CH₄⁹⁺ as a trigonal bipyramid: a lower bound from the local energy, built term by term

An electron moves around these fixed nuclei, with positions (x, y, z) in bohr:
  1: charge 6 at (0.003, 0, 0)
  2: charge 1 at (−0.205, 0.12, 0)
  3: charge 1 at (−0.205, −0.12, 0)
  4: charge 1 at (−0.136, 0, 0.197)
  5: charge 1 at (−0.136, 0, −0.197)
E is the ground-state energy. In atomic units, without the constant repulsion between the nuclei, H = −∇²/2 + V, where V is the sum over the nuclei of −(charge)/(distance from the nucleus). Write Δ for ∇².
A variational calculation with many Gaussians gives E ≈ −33.406 (computed). The task is to prove a lower bound without a basis set.

Terms that are alike share a coefficient, and are written as sums:
  Σ_A is over nucleus 1
  Σ_B is over nuclei 2 and 3
  Σ_C is over nuclei 4 and 5
  Σ_K is over the pairs (1, 2) and (1, 3), 0.24 apart
  Σ_L is over the pairs (1, 4) and (1, 5), 0.24 apart
  Σ_M is over the pair (2, 3), 0.24 apart
  Σ_N is over the pairs (2, 4), (2, 5), (3, 4) and (3, 5), 0.24 apart
  Σ_T is over the triple (1, 2, 3)
  Σ_U is over the triples (1, 2, 4), (1, 2, 5), (1, 3, 4) and (1, 3, 5)
Inside a sum, a, b and d are the electron's distances from the first, second and third nucleus. So |∇a| = 1 and Δa = 2/a, and c = ∇a·∇b is the cosine of the angle between the directions to the two nuclei. Also r² = x² + y² + z².

The local energy of φ = exp(−S) is
  W = Hφ/φ = V + ΔS/2 − |∇S|²/2.
For any state ψ, integration by parts gives ⟨ψ|H − W|ψ⟩ = ∫|∇ψ − ψ∇φ/φ|²/2 ≥ 0, so E ≥ inf W (Barta's inequality). Here S must be finite inside the region. It may have cusps, but no kink across a surface, which would add a delta function to W. W is concave in the coefficients of S, so optimizing them is a convex problem with one constraint for each configuration, and only a few constraints are active. Adding a multiple of f to S changes W at the rate Δf/2 − ∇S·∇f. It can raise the best bound by at most its coefficient times the sum of these rates, weighted by the active constraints' Lagrange multipliers. Limits are for ε → 0⁺. Where W diverges, the constraint is that its leading coefficient is not negative, and the rates are those of that coefficient. The rates use the printed coefficients. Multipliers and optimized values are only computed. The multipliers add up to 1, apart from those where W diverges, and negligible ones are left out. “Proved” means that W ≥ the bound was verified for all configurations by interval arithmetic on boxes, with 1/r as a coordinate far away, and with each pole bounded through its coefficient. Proved bounds are rounded down, and the gaps and their percentages come from the bounds and E as printed.

Start with S = α Σ_A(a) + β Σ_B(a) + γ Σ_C(a), a product of orbitals on all the nuclei. W's poles at the nuclei must not be negative, so α ≥ 6, β ≥ 1 and γ ≥ 1. But far away all the ∇a are parallel, so |∇S|² tends to at least 100, and the best bound is only −50. S needs each cusp only near its own nucleus.

Each new term comes from a scan of simple ones, with additive constants sized from the variational calculation. Every candidate in turn is added, with all the coefficients roughly optimized, and one is picked by how close its bound comes to the computed E, with a penalty for a long formula. The other candidates shown are sampled afterwards, favouring those that gain, but leaving out any that beat it or nearly tie. Pairs of the candidates shown are tried too, though some may be skipped. A pair is kept only if it looks clearly better than those tried that include the term picked and have no tiny coefficient. The search also tries dropping a term that it added earlier, or changing any additive constant in it. These tries are reported only when they are adopted.

Round 1. About 310 candidates are tried for a term δf, including these:
  f = Σ_L(1/(a + b)), Δf = Σ_L(−2/(a(a + b)²) − 2/(b(a + b)²) + 4(1 + c)/(a + b)³).
  f = Σ_T(1/(a + b + d)).
  f = Σ_T(abd/(a + b + d)³).
  f = ln(5 Σ_A(exp(−3a)) + Σ_B(exp(−3a)) + Σ_C(exp(−3a))).
  f = Σ_T(ln(a² + b² + d²)).
  f = Σ_M(1/(0.1 + ab)), Δf = Σ_M(−2a/(b(0.1 + ab)²) − 2b/(a(0.1 + ab)²) − 2c/(0.1 + ab)² + 2a²/(0.1 + ab)³ + 2b²/(0.1 + ab)³ + 4abc/(0.1 + ab)³).
  f = Σ_K(1/(0.1 + ab)), Δf = Σ_K(−2a/(b(0.1 + ab)²) − 2b/(a(0.1 + ab)²) − 2c/(0.1 + ab)² + 2a²/(0.1 + ab)³ + 2b²/(0.1 + ab)³ + 4abc/(0.1 + ab)³).
With all the coefficients optimized again:
  f | best δ | bound
  Σ_L(1/(a + b)) | −0.010 | −44.6
  Σ_T(1/(a + b + d)) | −0.062 | −43.8
  Σ_T(abd/(a + b + d)³) | 3.9 | −39.4
  ln(5 Σ_A(exp(−3a)) + Σ_B(exp(−3a)) + Σ_C(exp(−3a))) | −1.8 | −34.3
  Σ_T(ln(a² + b² + d²)) | no gain (meaning under about 1% of what is left to gain)
  Σ_M(1/(0.1 + ab)) | −0.054 | −41.4
  Σ_K(1/(0.1 + ab)) | −0.060 | −38.3
Keep ln(5 Σ_A(exp(−3a)) + Σ_B(exp(−3a)) + Σ_C(exp(−3a))), so that S = α Σ_A(a) + β Σ_B(a) + γ Σ_C(a) + δ ln(5 Σ_A(exp(−3a)) + Σ_B(exp(−3a)) + Σ_C(exp(−3a))).
With δ = −1.8, γ = −0.13, β = 0.01 and α = 2.34, E ≥ −34.36 is proved, which leaves a gap of 0.95 to the computed E.
At the optimum, the active constraints are:
  (1) (0.05, 0.11, 0), 0.12 from nucleus 1: multiplier 0.64
  (2) (−0.236, 0, 0.113), 0.13 from nucleus 4: multiplier 0.36

Round 2. About 300 candidates are tried for a term ηf, including these:
  f = Σ_A(ln(0.1 + a²)), Δf = Σ_A(6/(0.1 + a²) − 4a²/(0.1 + a²)²).
  f = Σ_U(ln(a + b + d)).
  f = Σ_K(1/(a + b)), Δf = Σ_K(−2/(a(a + b)²) − 2/(b(a + b)²) + 4(1 + c)/(a + b)³).
  f = Σ_A(ln(0.03 + a²)), Δf = Σ_A(6/(0.03 + a²) − 4a²/(0.03 + a²)²).
With all the coefficients optimized again:
  f | rates at (1), (2) | weighted sum | best η | bound
  Σ_A(ln(0.1 + a²)) | 9.6, −6.5 | 3.8 | 0.12 | −34.02
  Σ_U(ln(a + b + d)) | −33, −6.2 | −23 | −0.026 | −33.88
  Σ_K(1/(a + b)) | 86, 67 | 79 | 0.0054 | −33.98
  Σ_A(ln(0.03 + a²)) | 16, −17 | 4.1 | 0.034 | −34.23
Keep Σ_U(ln(a + b + d)), so that S = α Σ_A(a) + β Σ_B(a) + γ Σ_C(a) + δ ln(5 Σ_A(exp(−3a)) + Σ_B(exp(−3a)) + Σ_C(exp(−3a))) + η Σ_U(ln(a + b + d)).
With η = −0.026, δ = −1.7, γ = 0.03, β = 0.09 and α = 2.64, E ≥ −33.91 is proved, which leaves a gap of 0.50.
At the optimum, the active constraints are:
  (1) (0.15, 0, 0), 0.15 from nucleus 1: multiplier 0.6
  (2) (−0.13, 0, 0.05), 0.14 from nucleus 1: multiplier 0.31
  (3) (−0.28, 0.14, 0), 0.078 from nucleus 2: multiplier 0.09
  (4) (ε − 0.136, 0, 0.197), on nucleus 4: εW → γ − 0.638δ + 4.15η − 1 (to three digits), multiplier 0.7

Round 3. About 290 candidates are tried for a term ζf, including these:
  f = Σ_U(ln(a² + b² + d²)).
  f = ln(Σ_A(exp(−6a)) + 30 Σ_B(exp(−6a)) + Σ_C(exp(−6a))).
  f = x²/(0.01 + r²), Δf = 2/(0.01 + r²) − 14x²/(0.01 + r²)² + 8r²x²/(0.01 + r²)³.
  f = Σ_M(ln(a + b)), Δf = Σ_M(2/(a(a + b)) + 2/(b(a + b)) − 2(1 + c)/(a + b)²).
  f = Σ_M(ab/(0.5 + a + b)), Δf = Σ_M(2a/(b(0.5 + a + b)) + 2b/(a(0.5 + a + b)) + 2c/(0.5 + a + b) − 2a(2 + c)/(0.5 + a + b)² − 2b(2 + c)/(0.5 + a + b)² + 4ab(1 + c)/(0.5 + a + b)³).
  f = z²/(0.1 + r²)², Δf = 2/(0.1 + r²)² − 28z²/(0.1 + r²)³ + 24r²z²/(0.1 + r²)⁴.
With all the coefficients optimized again:
  f | rates at (1), (2), (3), (4) | weighted sum | best ζ | bound
  Σ_U(ln(a² + b² + d²)) | −110, 340, −80, 0 | 32 | 0.0058 | −33.78
  ln(Σ_A(exp(−6a)) + 30 Σ_B(exp(−6a)) + Σ_C(exp(−6a))) | 27, −36, −22, −0.39 | 2.8 | 0.037 | −33.82
  x²/(0.01 + r²) | −81, −64, −15, 0 | −70 | −0.0047 | −33.71
  Σ_M(ln(a + b)) | −15, 46, 0.98, 0 | 5.3 | 0.012 | −33.86
  Σ_M(ab/(0.5 + a + b)) | −1.8, 1.9, 1.7, 0 | −0.34 | −0.39 | −33.82
  z²/(0.1 + r²)² | 67, 42, 26, 0 | 56 | 0.0019 | −33.80
Keep x²/(0.01 + r²), so that S = α Σ_A(a) + β Σ_B(a) + γ Σ_C(a) + δ ln(5 Σ_A(exp(−3a)) + Σ_B(exp(−3a)) + Σ_C(exp(−3a))) + η Σ_U(ln(a + b + d)) + ζx²/(0.01 + r²).
With ζ = −0.005, η = −0.031, δ = −1.69, γ = 0.051, β = 0.105 and α = 2.687, E ≥ −33.72 is proved, which leaves a gap of 0.31.
At the optimum, the active constraints are:
  (1) (0.11, 0.16, 0), 0.19 from nucleus 1: multiplier 0.34
  (2) (−0.32, 0.16, 0), 0.12 from nucleus 2: multiplier 0.32
  (3) (−0.044, 0, 0.056), 0.073 from nucleus 1: multiplier 0.19
  (4) (0.01, 0.09, 0), 0.090 from nucleus 1: multiplier 0.11
  (5) (−0.12, 0, 0.07), 0.13 from nucleus 4: multiplier 0.04
  (6) (ε − 0.136, 0, 0.197), on nucleus 4: εW → γ − 0.638δ + 4.15η − 1 (to three digits), multiplier 0.76

Round 4. About 290 candidates are tried for a term κf, including these:
  f = Σ_L(a/(a + b)), Δf = Σ_L(2/(a(a + b)) − 2(2 + c)/(a + b)² − 2a/(b(a + b)²) + 4a(1 + c)/(a + b)³).
  f = Σ_L((a − b)²/(a + b)²), Δf = Σ_L(4(a − b)/(a(a + b)²) − 4(a − b)/(b(a + b)²) + 4(1 − c)/(a + b)² − 4(a − b)²/(a(a + b)³) − 4(a − b)²/(b(a + b)³) + 12(1 + c)(a − b)²/(a + b)⁴).
  f = Σ_L(1/(0.01 + ab)), Δf = Σ_L(−2a/(b(0.01 + ab)²) − 2b/(a(0.01 + ab)²) − 2c/(0.01 + ab)² + 2a²/(0.01 + ab)³ + 2b²/(0.01 + ab)³ + 4abc/(0.01 + ab)³).
  f = ln(Σ_A(exp(−8a)) + Σ_B(exp(−8a)) + 30 Σ_C(exp(−8a))).
  f = Σ_L(1/(0.1 + ab)), Δf = Σ_L(−2a/(b(0.1 + ab)²) − 2b/(a(0.1 + ab)²) − 2c/(0.1 + ab)² + 2a²/(0.1 + ab)³ + 2b²/(0.1 + ab)³ + 4abc/(0.1 + ab)³).
  f = Σ_N(ln(0.03 + (a − b)²)), Δf = Σ_N(4(a − b)/(a(0.03 + (a − b)²)) − 4(a − b)/(b(0.03 + (a − b)²)) + 4(1 − c)/(0.03 + (a − b)²) + 8(a − b)²(c − 1)/(0.03 + (a − b)²)²).
With all the coefficients optimized again:
  f | rates at (1), (2), (3), (4), (5), (6) | weighted sum | best κ | bound
  Σ_L(a/(a + b)) | −4.6, −1.9, 22, 7.6, −18, −4.1 | −0.99 | no gain
  Σ_L((a − b)²/(a + b)²) | 11, 1.7, 42, 16, 49, −17 | 3.1 | no gain
  Σ_L(1/(0.01 + ab)) | 1300, 620, −1100, 2000, −300, −2400 | −1200 | no gain
  ln(Σ_A(exp(−8a)) + Σ_B(exp(−8a)) + 30 Σ_C(exp(−8a))) | 33, 29, −39, 9.8, −43, −7.6 | 6.7 | 0.012 | −33.65
  Σ_L(1/(0.1 + ab)) | 150, 150, −230, −120, −95, −24 | 20 | 0.00061 | −33.70
  Σ_N(ln(0.03 + (a − b)²)) | 26, −1.0, 69, 63, 110, −11 | 25 | 0.0021 | −33.68
Keep ln(Σ_A(exp(−8a)) + Σ_B(exp(−8a)) + 30 Σ_C(exp(−8a))), so that S = α Σ_A(a) + β Σ_B(a) + γ Σ_C(a) + δ ln(5 Σ_A(exp(−3a)) + Σ_B(exp(−3a)) + Σ_C(exp(−3a))) + η Σ_U(ln(a + b + d)) + ζx²/(0.01 + r²) + κ ln(Σ_A(exp(−8a)) + Σ_B(exp(−8a)) + 30 Σ_C(exp(−8a))).
With κ = 0.012, ζ = −0.004, η = −0.028, δ = −1.75, γ = 0.11, β = 0.056 and α = 2.54, E ≥ −33.66 is proved, which leaves a gap of 0.25.
At the optimum, the active constraints are:
  (1) (0.093, 0.135, 0.077), 0.18 from nucleus 1: multiplier 0.47
  (2) (−0.044, 0, 0.062), 0.078 from nucleus 1: multiplier 0.24
  (3) (−0.23, 0, 0.27), 0.12 from nucleus 4: multiplier 0.21
  (4) (−0.236, 0.128, 0), 0.032 from nucleus 2: multiplier 0.05
  (5) (−0.13, 0, 0.08), 0.12 from nucleus 4: multiplier 0.03

Round 5. About 270 candidates are tried for a term νf, including these:
  f = Σ_L(1/(0.03 + ab)), Δf = Σ_L(−2a/(b(0.03 + ab)²) − 2b/(a(0.03 + ab)²) − 2c/(0.03 + ab)² + 2a²/(0.03 + ab)³ + 2b²/(0.03 + ab)³ + 4abc/(0.03 + ab)³).
  f = Σ_L(ln(a + b)), Δf = Σ_L(2/(a(a + b)) + 2/(b(a + b)) − 2(1 + c)/(a + b)²).
  f = Σ_C(√(0.01 + a²)), Δf = Σ_C(3/√(0.01 + a²) − a²/((0.01 + a²)√(0.01 + a²))).
  f = ln(0.03 Σ_A(exp(−6a)) + Σ_B(exp(−6a)) + Σ_C(exp(−6a))).
  f = Σ_U(abd/(a + b + d)³).
With all the coefficients optimized again:
  f | rates at (1), (2), (3), (4), (5) | weighted sum | best ν | bound
  Σ_L(1/(0.03 + ab)) | 690, −740, 560, 500, −280 | 280 | 0.00019 | −33.610
  Σ_L(ln(a + b)) | −28.4, 87.7, −28.7, −24.0, 39.3 | 1.7 | no gain
  Σ_C(√(0.01 + a²)) | −4.47, 10.6, −2.02, 0.162, 11.1 | 0.36 | 0.020 | −33.649
  ln(0.03 Σ_A(exp(−6a)) + Σ_B(exp(−6a)) + Σ_C(exp(−6a))) | 18.8, −27.1, 6.35, −75.2, −28.2 | −0.94 | no gain
  Σ_U(abd/(a + b + d)³) | −1.1, −2.8, −0.59, 11, −5.0 | −0.91 | −0.0071 | −33.650
Keep Σ_L(1/(0.03 + ab)), so that S = α Σ_A(a) + β Σ_B(a) + γ Σ_C(a) + δ ln(5 Σ_A(exp(−3a)) + Σ_B(exp(−3a)) + Σ_C(exp(−3a))) + η Σ_U(ln(a + b + d)) + ζx²/(0.01 + r²) + κ ln(Σ_A(exp(−8a)) + Σ_B(exp(−8a)) + 30 Σ_C(exp(−8a))) + ν Σ_L(1/(0.03 + ab)).
With ν = 0.0002, κ = 0.02, ζ = −0.003, η = −0.0234, δ = −1.84, γ = 0.15, β = −0.012 and α = 2.346, E ≥ −33.62 is proved, which leaves a gap of 0.21.

So far, S = 2.346 Σ_A(a) − 0.012 Σ_B(a) + 0.15 Σ_C(a) − 1.84 ln(5 Σ_A(exp(−3a)) + Σ_B(exp(−3a)) + Σ_C(exp(−3a))) − 0.0234 Σ_U(ln(a + b + d)) − 0.003x²/(0.01 + r²) + 0.02 ln(Σ_A(exp(−8a)) + Σ_B(exp(−8a)) + 30 Σ_C(exp(−8a))) + 0.0002 Σ_L(1/(0.03 + ab))
gives E ≥ −33.62. The gap is 0.64% of the binding energy, −E.

The search went further. Those steps are left out, as each gained little or was not proved, but they did lead to a better bound. The best one proved is E ≥ −33.596, which leaves a gap of 0.19, and comes from
  S = 1.607 Σ_A(a) − 0.079 Σ_B(a) + 0.057 Σ_C(a) − 2.27 ln(5 Σ_A(exp(−3a)) + Σ_B(exp(−3a)) + Σ_C(exp(−3a))) − 0.022 Σ_U(ln(a + b + d)) − 0.003x²/(0.01 + r²) + 0.022 ln(Σ_A(exp(−8a)) + Σ_B(exp(−8a)) + 30 Σ_C(exp(−8a))) + 0.00026 Σ_L(1/(0.03 + ab)) + 0.019 ln(Σ_A(exp(−12a)) + 2 Σ_B(exp(−12a)) + Σ_C(exp(−12a))).